Lehmann's and Ritz's bounds from two functions for a quadratic-plus-quartic potential in two dimensions

(a) A particle in two dimensions has H = −∇² + V with V = r⁴/5 + r²/4 (ħ²/2m = 1). E₀ < E₁ < … are its levels among radial states. Enclose E₀ and E₁ with 2 × 2 matrices.
(b) E₀ < E₁ < … are its levels with angular momentum ℓ = 1. The rest is as in (a).
(c) E₀ < E₁ < … are its levels with angular momentum ℓ = 3. The rest is as in (a).

Bounds, including those on roots, are rounded outwards (lower ones down, upper ones up). Percentage gaps come from the rounded numbers as printed.

(a) Here ∇²ψ = ψ″ + ψ′/r, with weight r.

The harmonic potential V₀ = 16r²/9 has levels eₙ = (4/3)(4n + 2). Since
  V − V₀ + 3 = r⁴/5 − 55r²/36 + 3 = (1/5)(r² − 275/72)² + 427/5184 ≥ 0
min–max gives E₂ ≥ 40/3 − 3 = 31/3.

Put K = H − 31/3, and take χ₁ = φ = e^(−3r²/4) and χ₂ = r²φ. Then Kχ₁ = (r⁴/5 − 2r² − 22/3)φ and Kχ₂ = (r⁶/5 − 2r⁴ − 4r²/3 − 4)φ. Averaging over the normalized φ², ⟨rⁿ⁺²⟩/⟨rⁿ⟩ = (n + 2)/3, so ⟨r²⟩ = 2/3, ⟨r⁴⟩ = 8/9, ⟨r⁶⟩ = 16/9, ⟨r⁸⟩ = 128/27, ⟨r¹⁰⟩ = 1280/81 and ⟨r¹²⟩ = 5120/81. Then
  A₁₁ = (χ₁, Kχ₁) = ⟨r⁴/5 − 2r² − 22/3⟩ = 8/45 − 4/3 − 22/3 = −382/45
  A₁₂ = (χ₁, Kχ₂) = ⟨r⁶/5 − 2r⁴ − 4r²/3 − 4⟩ = 16/45 − 16/9 − 8/9 − 4 = −284/45
  A₂₂ = (χ₂, Kχ₂) = ⟨r⁸/5 − 2r⁶ − 4r⁴/3 − 4r²⟩ = 128/135 − 32/9 − 32/27 − 8/3 = −872/135
  B₁₁ = (Kχ₁, Kχ₁) = ⟨r⁸/25 − 4r⁶/5 + 16r⁴/15 + 88r²/3 + 484/9⟩ = 128/675 − 64/45 + 128/135 + 176/9 + 484/9 = 16436/225
  B₁₂ = (Kχ₁, Kχ₂) = ⟨r¹⁰/25 − 4r⁸/5 + 34r⁶/15 + 248r⁴/15 + 160r²/9 + 88/3⟩ = 256/405 − 512/135 + 544/135 + 1984/135 + 320/27 + 88/3 = 22984/405
  B₂₂ = (Kχ₂, Kχ₂) = ⟨r¹²/25 − 4r¹⁰/5 + 52r⁸/15 + 56r⁶/15 + 160r⁴/9 + 32r²/3 + 16⟩ = 1024/405 − 1024/81 + 6656/405 + 896/135 + 1280/81 + 64/9 + 16 = 21008/405
and the overlaps are S = [[1, 2/3], [2/3, 8/9]]. A is negative definite, with determinant 91136/6075.

Write E = 31/3 − s. Ritz's det(A + sS) = 0 is 675s² − 8490s + 22784 = 0, with roots of at least 8.69638 and 3.88139. Lehmann's det(B + sA) = 0 is 12015s² − 156861s + 455338 = 0, with roots of at most 8.6988 and 4.35664. The latter is Ritz's method for 1/K on the vectors Kχ, and gives lower bounds on E₀ and E₁, since K has no third negative level.

So 1.63453 ≤ E₀ ≤ 1.63696 and 5.97669 ≤ E₁ ≤ 6.45195, gaps of 0.054% and 11% of the numerical spacing. The uncertified numerical values are 1.635541 and 6.156284.

(b) Writing ψ = re^(iθ)f(r) makes f a radial function in 4 dimensions, with ∇²f = f″ + 3f′/r and weight r³.

The harmonic potential V₀ = 9r²/4 has levels eₙ = (3/2)(4n + 4). Since
  V − V₀ + 5 = r⁴/5 − 2r² + 5 = (1/5)(r² − 5)² ≥ 0
min–max gives E₂ ≥ 18 − 5 = 13.

Put K = H − 13, and take χ₁ = φ = e^(−3r²/4) and χ₂ = r²φ. Then Kχ₁ = (r⁴/5 − 2r² − 7)φ and Kχ₂ = (r⁶/5 − 2r⁴ − r² − 8)φ. Averaging over the normalized φ², ⟨rⁿ⁺²⟩/⟨rⁿ⟩ = (n + 4)/3, so ⟨r²⟩ = 4/3, ⟨r⁴⟩ = 8/3, ⟨r⁶⟩ = 64/9, ⟨r⁸⟩ = 640/27, ⟨r¹⁰⟩ = 2560/27 and ⟨r¹²⟩ = 35840/81. Then
  A₁₁ = (χ₁, Kχ₁) = ⟨r⁴/5 − 2r² − 7⟩ = 8/15 − 8/3 − 7 = −137/15
  A₁₂ = (χ₁, Kχ₂) = ⟨r⁶/5 − 2r⁴ − r² − 8⟩ = 64/45 − 16/3 − 4/3 − 8 = −596/45
  A₂₂ = (χ₂, Kχ₂) = ⟨r⁸/5 − 2r⁶ − r⁴ − 8r²⟩ = 128/27 − 128/9 − 8/3 − 32/3 = −616/27
  B₁₁ = (Kχ₁, Kχ₁) = ⟨r⁸/25 − 4r⁶/5 + 6r⁴/5 + 28r² + 49⟩ = 128/135 − 256/45 + 16/5 + 112/3 + 49 = 11447/135
  B₁₂ = (Kχ₁, Kχ₂) = ⟨r¹⁰/25 − 4r⁸/5 + 12r⁶/5 + 72r⁴/5 + 23r² + 56⟩ = 512/135 − 512/27 + 256/15 + 192/5 + 92/3 + 56 = 3428/27
  B₂₂ = (Kχ₂, Kχ₂) = ⟨r¹²/25 − 4r¹⁰/5 + 18r⁸/5 + 4r⁶/5 + 33r⁴ + 16r² + 64⟩ = 7168/405 − 2048/27 + 256/3 + 256/45 + 88 + 64/3 + 64 = 83512/405
and the overlaps are S = [[1, 4/3], [4/3, 8/3]]. A is negative definite, with determinant 824/25.

Write E = 13 − s. Ritz's det(A + sS) = 0 is 75s² − 1000s + 2781 = 0, with roots of at least 9.3804 and 3.9529. Lehmann's det(B + sA) = 0 is 225261s² − 3107832s + 9327883 = 0, with roots of at most 9.3837 and 4.4129.

So 3.6163 ≤ E₀ ≤ 3.6196 and 8.5871 ≤ E₁ ≤ 9.0471, gaps of 0.064% and 8.9% of the numerical spacing. The uncertified numerical values are 3.61769 and 8.79683.

(c) Writing ψ = r³e^(3iθ)f(r) makes f a radial function in 8 dimensions, with ∇²f = f″ + 7f′/r and weight r⁷.

The harmonic potential V₀ = 9r²/4 has levels eₙ = (3/2)(4n + 8). Since
  V − V₀ + 5 = r⁴/5 − 2r² + 5 = (1/5)(r² − 5)² ≥ 0
min–max gives E₂ ≥ 24 − 5 = 19.

Put K = H − 19, and take χ₁ = φ = e^(−3r²/4) and χ₂ = r²φ. Then Kχ₁ = (r⁴/5 − 2r² − 7)φ and Kχ₂ = (r⁶/5 − 2r⁴ − r² − 16)φ. Averaging over the normalized φ², ⟨rⁿ⁺²⟩/⟨rⁿ⟩ = (n + 8)/3, so ⟨r²⟩ = 8/3, ⟨r⁴⟩ = 80/9, ⟨r⁶⟩ = 320/9, ⟨r⁸⟩ = 4480/27, ⟨r¹⁰⟩ = 71680/81 and ⟨r¹²⟩ = 143360/27. Then
  A₁₁ = (χ₁, Kχ₁) = ⟨r⁴/5 − 2r² − 7⟩ = 16/9 − 16/3 − 7 = −95/9
  A₁₂ = (χ₁, Kχ₂) = ⟨r⁶/5 − 2r⁴ − r² − 16⟩ = 64/9 − 160/9 − 8/3 − 16 = −88/3
  A₂₂ = (χ₂, Kχ₂) = ⟨r⁸/5 − 2r⁶ − r⁴ − 16r²⟩ = 896/27 − 640/9 − 80/9 − 128/3 = −2416/27
  B₁₁ = (Kχ₁, Kχ₁) = ⟨r⁸/25 − 4r⁶/5 + 6r⁴/5 + 28r² + 49⟩ = 896/135 − 256/9 + 32/3 + 224/3 + 49 = 15191/135
  B₁₂ = (Kχ₁, Kχ₂) = ⟨r¹⁰/25 − 4r⁸/5 + 12r⁶/5 + 64r⁴/5 + 39r² + 112⟩ = 14336/405 − 3584/27 + 256/3 + 1024/9 + 104 + 112 = 128696/405
  B₂₂ = (Kχ₂, Kχ₂) = ⟨r¹²/25 − 4r¹⁰/5 + 18r⁸/5 − 12r⁶/5 + 65r⁴ + 32r² + 256⟩ = 28672/135 − 57344/81 + 1792/3 − 256/3 + 5200/9 + 256/3 + 256 = 378896/405
and the overlaps are S = [[1, 8/3], [8/3, 80/9]]. A is negative definite, with determinant 20432/243.

Write E = 19 − s. Ritz's det(A + sS) = 0 is 27s² − 408s + 1277 = 0, with roots of at least 10.6844 and 4.4266. Lehmann's det(B + sA) = 0 is 861975s² − 13345560s + 44047937 = 0, with roots of at most 10.7122 and 4.7704.

So 8.2878 ≤ E₀ ≤ 8.3156 and 14.2296 ≤ E₁ ≤ 14.5734, gaps of 0.45% and 5.6% of the numerical spacing. The uncertified numerical values are 8.29430 and 14.45072.